A two-dimensional donor in a magnetic field, with a flux line: moment bounds

In effective atomic units H = ½(p + A)² − 1/r in the continuum plane, with A_φ = 0.25r + 0.5/r and no spin. Enclose E, the lowest level that goes as e^(imφ) with m = −2 and vanishes at the origin.

Bounds are rounded outwards (lower ones down, upper ones up). Gaps and percentages come from the printed numbers.

The radial potential is 1.125/r² − 1/r − 0.375 + 0.03125r². Without the charge, the lowest radial function is g = r^(3/2) exp(−0.125r²), at 0.25. Write E = 0.25 − b. Then b > 0, and dropping the r² term gives b ≤ 0.75.

The true radial function ψ is positive, so μⱼ = ∫rʲgψ dr are moments of a positive measure. Testing the equation against rʲg gives (b + 0.25j)μⱼ₊₁ = μⱼ + ½j(j + 3)μⱼ₋₁. From μ₀ = 1,
  μ₁ = 1/b
  μ₂ = (μ₁ + 2μ₀)/(b + 0.25) = (4 + 8b)/[b(1 + 4b)]
  μ₃ = (μ₂ + 5μ₁)/(b + 0.5) = (18 + 56b)/[b(1 + 4b)(1 + 2b)]
  μ₄ = (μ₃ + 9μ₂)/(b + 0.75) = (216 + 800b + 576b²)/[b(1 + 4b)(1 + 2b)(3 + 4b)]
  μ₅ = (μ₄ + 14μ₃)/(b + 1) = (972 + 4160b + 3712b²)/[b(1 + 4b)(1 + 2b)(3 + 4b)(1 + b)]
  μ₆ = (μ₅ + 20μ₄)/(b + 1.25) = (21168 + 97920b + 124928b² + 46080b³)/[b(1 + 4b)(1 + 2b)(3 + 4b)(1 + b)(5 + 4b)]

So every Hankel determinant of the moments is positive. Each is cleared of positive factors here, and solved within the interval left so far.
  μ₀μ₂ − μ₁²: −1 + 8b² > 0, so b ≥ 0.35355.
  μ₁μ₃ − μ₂²: 1 + 16b + 16b² − 64b³ > 0, so b ≤ 0.66278.
  3×3, from μ₀ to μ₄: 6 + 33b − 264b² − 1472b³ + 128b⁴ + 7680b⁵ + 7168b⁶ > 0, so b ≥ 0.40950.
  3×3, from μ₁ to μ₅: 1257 + 16236b + 59328b² + 15232b³ − 305920b⁴ − 559104b⁵ − 290816b⁶ > 0, so b ≤ 0.42932.
  4×4, from μ₀ to μ₆: 2592 + 59400b + 545433b² + 2331120b³ + 2097024b⁴ − 22212992b⁵ − 92071168b⁶ − 102091776b⁷ + 192212992b⁸ + 720175104b⁹ + 904298496b¹⁰ + 530055168b¹¹ + 121110528b¹² > 0, so b ≥ 0.41739.

To illustrate, take b a little off the final result. At b = 0.415, μ₁ to μ₆ are 2.40964, 6.63104, 20.4145, 68.7500, 250.567 and 976.317, and the matrix from μ₀ has pivots 1.00, 0.825, 0.917 and −13. At b = 0.422, μ₁ to μ₇ are 2.36967, 6.50248, 19.9033, 66.9161, 243.011, 945.773 and 3905.87, and the matrix from μ₁ has pivots 2.37, 2.06, 2.40 and −50. So both are excluded.

Exact root isolation continues this, with abs(b) taken at the last upper bound:
last moment | degree in b | b ≥ | b ≤ | gap/abs(b) | seconds
μ₂ | 2 | 0.35 | 0.75 | 0.96 | <0.001
μ₃ | 3 | 0.35 | 0.67 | 0.76 | 0.001
μ₄ | 6 | 0.40 | 0.67 | 0.65 | 0.003
μ₅ | 6 | 0.409 | 0.430 | 0.050 | 0.002
μ₆ | 12 | 0.417 | 0.430 | 0.031 | 0.005
μ₇ | 14 | 0.4173 | 0.4191 | 0.0043 | 0.007
μ₈ | 20 | 0.41824 | 0.41910 | 0.0021 | 0.01
μ₉ | 22 | 0.41824 | 0.41840 | 3.8e-4 | 0.02
μ₁₀ | 30 | 0.418328 | 0.418394 | 1.6e-4 | 0.03
μ₁₁ | 33 | 0.418328 | 0.418341 | 3.1e-5 | 0.04
μ₁₂ | 42 | 0.4183354 | 0.4183406 | 1.2e-5 | 0.1
μ₁₃ | 45 | 0.4183354 | 0.4183366 | 2.9e-6 | 0.1
μ₁₄ | 56 | 0.41833611 | 0.41833651 | 9.6e-7 | 0.2
So −0.16833651 ≤ E ≤ −0.16833611. First-order theory gives b ≈ √0.25·Γ(2)/Γ(5/2) ≈ 0.3761, which understates the binding by 10%.